Quantum bond vibrations in a C₂₀H₁₄ skeleton with two six-membered rings and two seven-membered rings

In a Su–Schrieffer–Heeger model without Coulomb terms, 20 π electrons in all, each of spin ½, move on 20 carbon atoms, bonded along 1–2–3–4–5–6–7–8–9–10–1, 3–8, 6–15–16–17–18–19–20–14–15, 7–11–12–13–14. The one-electron matrix h has −t on each of the 23 bonds, and each t is the coordinate of its own untruncated oscillator, with the potential (t − 1)²/κ and the quantum ω. In units of an unstrained bond's hopping, κ = 0.8 and ω = 0.2. Enclose the ground energy E, counted from the free oscillators' zero-point energy.

Bounds are rounded outwards (lower ones down, upper ones up), and both terms of a bond's energy are rounded so as to lower it. The tables' gaps come from the printed numbers.

At t = 1, det(x + h) = x²⁰ − 23x¹⁸ + 221x¹⁶ − 1161x¹⁴ − 4x¹³ + 3663x¹² + 52x¹¹ − 7171x¹⁰ − 256x⁹ + 8676x⁸ + 610x⁷ − 6230x⁶ − 740x⁵ + 2400x⁴ + 432x³ − 378x² − 94x + 1. The occupied Hückel levels are −2.480, −2.173, −1.760, −1.631, −1.428, −1.341, −1.123, −0.932, −0.715, −0.010, which give −27.186. A Lewis structure that doubles 1–10, 2–3, 4–5, 6–15, 7–11, 8–9, 12–13, 14–20, 16–17, 18–19, at t = 1.8, gives E ≤ −10·2.8 = −28.

At any geometry the electrons' energy is at least −tr|X|, with X = h − μ, and tr|X| ≤ tr(A + XA⁻¹X)/2 for every matrix A > 0. That is quadratic in the t's, so H lies above a set of softened harmonic oscillators. For μ = 0 and a diagonal A, each atom adds −A/2. A bond gains −ct², with c the mean of 1/A on its two atoms, and its ground energy is −c/(1 − κc) + (ω/2)(√(1 − κc) − 1).
A = 2.3, as in McClelland's bound, gives E ≥ −20·1.15 − 23(0.6667 + 0.0193) = −38.778. Better, take A = 2.2 on the 14 atoms with two bonds and 2.6 on the six atoms with three bonds:
ten bonds of type 2–2: c = 5/11, 1 − κc = 7/11, energy −0.7143 − 0.0203
eight bonds of type 2–3: c = 60/143, 1 − κc = 95/143, energy −0.6316 − 0.0185
five bonds of type 3–3: c = 5/13, 1 − κc = 9/13, energy −0.5556 − 0.0168
So E ≥ −(14·2.2 + 6·2.6)/2 − 10·0.7346 − 8·0.6501 − 5·0.5724 = −38.6088.

From above, relaxing the bonds to t = 1 + κp, with p the bond order, moves the levels to −3.58, −3.17, −2.63, −2.45, −2.09, −2.01, −1.70, −1.38, −1.12, −0.17, at an elastic cost of 6.771. From the unrounded levels, that determinant gives E ≤ −33.811, and mixing in states with one phonon and one electron–hole pair gives E ≤ −33.972 (50 ms). The unrounded levels' HOMO–LUMO gap goes from 0.326 to 0.762. The tables give upper minus lower bound relative to the upper bound's gain over Hückel, here 6.786. The choice A = |X|, with μ at the Fermi level, makes the inequality exact at one geometry. At the relaxed one its diagonal is 2.03, 1.97, 2.31, 1.94, 2.00, 2.21, 2.20, 2.28, 1.98, 2.02, 1.88, 1.97, 1.84, 2.21, 2.18, 1.86, 1.95, 1.91, 1.96, 1.89. The first two rows are worked above, and the last bound is a separate certificate with a full matrix A.
A | E ≥ | gap
a number | −38.778 | 71%
by number of bonds | −38.6088 | 68%
|X| with every t ≈ 1.47 | no bound: the oscillators are unstable | undefined
|X| at the relaxed geometry | no bound: the oscillators are unstable | undefined
optimized (30 ms) | −34.640 | 9.8%

The optimized A leaves frequencies of 0.40 to 0.83 times ω. Against the determinant it loses 0.829, 8.2% of that in the potential's minimum and 91.8% in zero-point energy, while the phonon admixture gains 0.161. Uncertified:
bonds | Hückel p | relaxed t | mean t in the lower bound
1–2, 9–10 | 0.71 | 1.60 | 1.57
1–10 | 0.61 | 1.46 | 1.47
2–3 | 0.56 | 1.43 | 1.44
3–4 | 0.53 | 1.42 | 1.40
3–8 | 0.52 | 1.44 | 1.43
4–5 | 0.72 | 1.59 | 1.59
5–6 | 0.57 | 1.45 | 1.44
6–7 | 0.55 | 1.51 | 1.44
6–15 | 0.43 | 1.27 | 1.33
7–8 | 0.48 | 1.40 | 1.37
7–11 | 0.53 | 1.33 | 1.40
8–9 | 0.58 | 1.44 | 1.45
11–12 | 0.67 | 1.65 | 1.54
12–13 | 0.63 | 1.38 | 1.47
13–14 | 0.57 | 1.59 | 1.47
14–15 | 0.50 | 1.33 | 1.35
14–20 | 0.51 | 1.31 | 1.39
15–16 | 0.61 | 1.60 | 1.50
16–17 | 0.62 | 1.37 | 1.47
17–18 | 0.67 | 1.64 | 1.54
18–19 | 0.58 | 1.34 | 1.44
19–20 | 0.71 | 1.67 | 1.57

one change | range of relaxed t | E ≥, relaxed A | E ≥, optimized A | E ≤ | gap
ω = 0.03 | as above | unstable | −33.947 | −33.838 | 1.6%
ω = 0.3 | as above | unstable | −35.008 | −34.040 | 14%
ω = 0.5 | as above | unstable | −35.692 | −34.159 | 22%
ω = 1 | as above | unstable | −37.227 | −34.395 | 39%
κ = 0.1 | 1.04 to 1.07 | −28.155 | −28.149 | −28.035 | 13%
κ = 0.2 | 1.08 to 1.15 | −29.118 | −29.096 | −28.882 | 13%
κ = 0.3 | 1.12 to 1.22 | −30.074 | −30.034 | −29.728 | 12%
κ = 1.2 | 1.37 to 2.05 | unstable | −38.288 | −37.434 | 8.3%
κ = 1.5 | 1.44 to 2.35 | unstable | −41.028 | −40.070 | 7.4%